Free energy of a mixed-spin Heisenberg cluster of five sites

Quantum spins a, c of size 3/2 and b, d, e of size 1 have H = ΣJ S·S′ = a·b + b·d + b·e + c·d + c·e + d·e. With ħ and Boltzmann's constant 1, bound F = −T ln Z at T = 3.

Bounds are rounded outwards (lower ones down, upper ones up), and the gaps between them come from the printed numbers.

There are 4² × 3³ = 432 states. With X = S(S + 1) = 15/4 and 2, the means mₙ of Hⁿ over them are m₁ = 0, m₂ = ΣJ²XX′/3 = (3×2×(15/4) + 3×2²)/3 = 23/2 and, with two triangles, bde and cde, m₃ = (2/3)ΣΠ(JX) − ΣJ³XX′/6 = (2/3)(8 + 15) − (69/2)/6 = 115/12. Exact integer traces give the next ones as 8239/24, 90505/144, 1346659/96, 6819575/192.

Adding angular momenta, b·(a + d + e) ≥ −9/2 and (c·d + c·e + d·e) ≥ −7/2, so H ≥ −8. Parallel spins give the ceiling 15/2.

Z/432 is the mean over the spectrum of φ(x) = exp(−(1/3)x), whose derivatives alternate in sign. A Gauss, Radau or Lobatto rule replaces the spectrum by a few weighted nodes with the same first K moments. It fixes none, one or both of those two ends as nodes, and the others are the roots of an orthogonal polynomial. By Hermite's remainder it overestimates Z if it has a node at −8, and otherwise underestimates it.
K = 2: Radau gives (23/151) φ(−8) + (128/151) φ(23/16) ≈ 2.192 + 0.525, so F ≥ −21.204.
   Radau gives (225/271) φ(−23/15) + (46/271) φ(15/2) ≈ 1.384 + 0.014, so F ≤ −19.210.
K = 3: Lobatto gives 0.076649 φ(−8) + 0.80755 φ(−92/291) + 0.11580 φ(15/2) ≈ 1.103 + 0.897 + 0.010, so F ≥ −20.300.
   Gauss, from the roots of 6x² − 5x − 69, gives (23/41) φ(−3) + (18/41) φ(23/6) ≈ 1.525 + 0.122, so F ≤ −19.702.
K = 4: Radau, from the roots of 9798x² − 31557x − 79051, gives 0.04201 φ(−8) + 0.6638 φ(−1.655) + 0.2942 φ(4.876) ≈ 0.605 + 1.152 + 0.058, so F ≥ −19.994.
   Radau, from the roots of 31878x² + 83085x − 198467, gives 0.34916 φ(−4.1181) + 0.5750 φ(1.512) + 0.07581 φ(15/2) ≈ 1.3778 + 0.3474 + 0.0062, so F ≤ −19.852.
K = 5: Lobatto, from the roots of 1412454x² + 490509x − 9802483, gives 0.02451 φ(−8) + 0.4778 φ(−2.814) + 0.4355 φ(2.466) + 0.06221 φ(15/2) ≈ 0.353 + 1.221 + 0.191 + 0.005, so F ≥ −19.919.
   Gauss, from the roots of x³ − 1.14364x² − 28.8984x + 3.56851, gives 0.224881 φ(−4.90116) + 0.6014875 φ(0.1229508) + 0.17363 φ(5.9218) ≈ 1.15204 + 0.57733 + 0.02412, so F ≤ −19.890.
K = 6: Radau, from the roots of x³ − 3.9894x² − 19.733x + 26.528, gives 0.01675 φ(−8) + 0.35230 φ(−3.5834) + 0.5039 φ(1.153) + 0.1270 φ(6.420) ≈ 0.2411 + 1.1632 + 0.3431 + 0.0149, so F ≥ −19.906.
   Radau, from the roots of x³ + 3.3510x² − 17.184x − 24.415, gives 0.13321 φ(−5.6323) + 0.52714 φ(−1.2333) + 0.2878 φ(3.515) + 0.05186 φ(15/2) ≈ 0.8708 + 0.7952 + 0.0892 + 0.0043, so F ≤ −19.900.

Twenty traces took 0.06 s. Gaps are relative to −T ln 432 − F, which is 1.70 at the last row's midpoint.
K | F ≥ | F ≤ | gap
6 | −19.9053 | −19.9002 | 0.30%
7 | −19.90271 | −19.90190 | 0.048%
8 | −19.90235 | −19.90223 | 0.0071%
9 | −19.902292 | −19.902277 | 0.00088%
10 | −19.9022851 | −19.9022833 | 0.00011%
For the lower bound at K = 6, the bond-by-bond floor −27/2 gives −19.9144, and the floor −7.69 from a certified diagonalization gives −19.9049.

The susceptibility has χT = tr M²e^(−H/T)/Z, with M = ΣSᶻ. The same rules bound that trace, on the spectrum weighted by M², and it is divided by the opposite bound on Z. The mean of M² over all states is ΣX/3 = 9/2, that of M²H is (2/9)ΣJXX′ = 23/3, and higher powers of H give 2413/36, 21743/72, 355483/144, 4180423/288. With K = 12:
T | F ≥ | F ≤ | χT ≥ | χT ≤
12 | −73.289 | −73.288 | 3.913 | 3.914
6 | −37.318 | −37.317 | 3.427 | 3.428
3 | −19.903 | −19.902 | 2.695 | 2.696
3/2 | −12.057 | −12.056 | 1.818 | 1.819
3/4 | −9.079 | −9.072 | 1.08 | 1.12